Proving the ground-state spin of an eight-site piece of the triangular lattice as the repulsion varies

The sites, with one orbital each, lie on a triangular grid:

 1   2   3   4
   5   6
 7       8

The 10 nearest-neighbour bonds are 1–2–3–4, 5–6, 1–5, 2–5, 2–6, 3–6, 5–7 and 6–8. The Hamiltonian is H = −t Σ hᵢⱼ + Σ εᵢnᵢ + U Σ nᵢ↑nᵢ↓, where hᵢⱼ = Σσ (c†ᵢσ cⱼσ + h.c.) hops along a bond. Here t = 1, so energies are in units of t. The site energy εᵢ is −3 on site 8, and 0 elsewhere.

E(S) is the finite model's lowest energy with eight electrons and total spin S. Which spin is lowest at each point of 1 ≤ U ≤ 6?

Lower bounds are rounded down, intervals where the spin is proved are rounded inwards, and those that contain a crossing outwards. Percentages come from the printed intervals.

The one-electron levels are −3.578, −2.690, −1.165, −0.274, 0.099, 1.041, 1.587 and 1.979, so eight free electrons close a shell below a gap of 0.373. Values on a grid prove nothing in between, but each E is a minimum of functions linear in U, and so is concave. It therefore lies above the chord through any two lower bounds, between their points, and below the straight line ⟨H(U)⟩ of any one trial state, whose slope is that state's number of doubly occupied sites. The lower bounds below come from verified Cholesky factorizations (the numbers of multiplets are 1764 for S = 0 and 2352 for S = 1; 28 s in all), and the lines from the lowest state at each point, rounded upwards.

U | E(0) ≥ | line above E(0) | E(1) ≥ | line above E(1) | other spins ≥
1 | −13.2120 | −15.2517 + 2.0399U | −13.0948 | −14.9412 + 1.8466U | −11.2823
1.6 | −12.0467 | −14.9993 + 1.8455U | −12.0224 | −14.7878 + 1.7285U | −10.4071
2 | −11.3335 | −14.7768 + 1.7217U | −11.3465 | −14.6482 + 1.6509U | −9.8480
2.5 | −10.5096 | −14.4478 + 1.5753U | −10.5451 | −14.4323 + 1.555U | −9.1774
3 | −9.7572 | −14.0617 + 1.4349U | −9.7918 | −14.1649 + 1.4578U | −8.5400
3.5 | −9.0749 | −13.6035 + 1.294U | −9.0884 | −13.8288 + 1.3545U | −7.9399
3.7 | −8.8218 | −13.3951 + 1.2361U | −8.8219 | −13.6678 + 1.3098U | −7.7118
4 | −8.4643 | −13.052 + 1.147U | −8.4397 | −13.3887 + 1.2373U | −7.3842
5 | −7.4692 | −11.6984 + 0.8459U | −7.3446 | −12.0428 + 0.9397U | −6.4537
6 | −6.7522 | −10.3705 + 0.6031U | −6.5623 | −10.3931 + 0.6385U | −5.8403

The lines above E(0) from U = 5 and 6 meet at U ≈ 5.4691, at a height of −7.0721. The nearest rival chord, under E(1), is at −6.9776 there and clears both ends too, so S = 0 on that whole interval. Between U = 5 and 4, the chord under E(1) minus the line −11.6984 + 0.8459U above E(0) goes from 0.1243 to −0.1249, which gives S = 0 from 5 down to 4.51. Between U = 2 and 1.6, the chord under E(0) minus the line −14.6482 + 1.6509U above E(1) goes from 0.0129 to −0.03994, which gives S = 1 from 2 down to 1.91. The points were chosen one at a time, each near the middle of a long stretch that was still open. Using every interval's chords and the lines from its two ends, they decide this much:

point added | proved | share of the range left open
1 and 6 | S = 0 on (1, 1.15) and (5.74, 6) | 92%
4 | S = 0 on (1, 1.23), (3.94, 4.11) and (5.44, 6) | 81%
2 | S = 0 on (1, 1.4), (3.93, 4.11) and (5.44, 6); S = 1 on (1.95, 2.05) | 75%
3 | S = 0 on (1, 1.4), (3.89, 4.11) and (5.44, 6); S = 1 on (1.95, 2.17) and (2.72, 3.2) | 62%
5 | S = 0 on (1, 1.4), (3.89, 4.46) and (4.51, 6); S = 1 on (1.95, 2.17) and (2.72, 3.2) | 37%
3.5 | S = 0 on (1, 1.4), (3.84, 4.46) and (4.51, 6); S = 1 on (1.95, 2.17) and (2.72, 3.59) | 28%
1.6 | S = 0 on (1, 1.75), (3.84, 4.46) and (4.51, 6); S = 1 on (1.91, 2.17) and (2.72, 3.59) | 20%
2.5 | S = 0 on (1, 1.75), (3.84, 4.46) and (4.51, 6); S = 1 on (1.91, 3.59) | 9.2%
3.7 | S = 0 on (1, 1.75), (3.71, 4.46) and (4.51, 6); S = 1 on (1.91, 3.69) | 4.6%

The singlet and the triplet cross somewhere in 1.75 ≤ U ≤ 1.91. At U = 2 their lines' slopes are 1.7217 and 1.6509, so raising U favours the triplet. The triplet and the singlet cross somewhere in 3.69 ≤ U ≤ 3.71. At U = 3.7 their lines' slopes are 1.3098 and 1.2361, so raising U favours the singlet.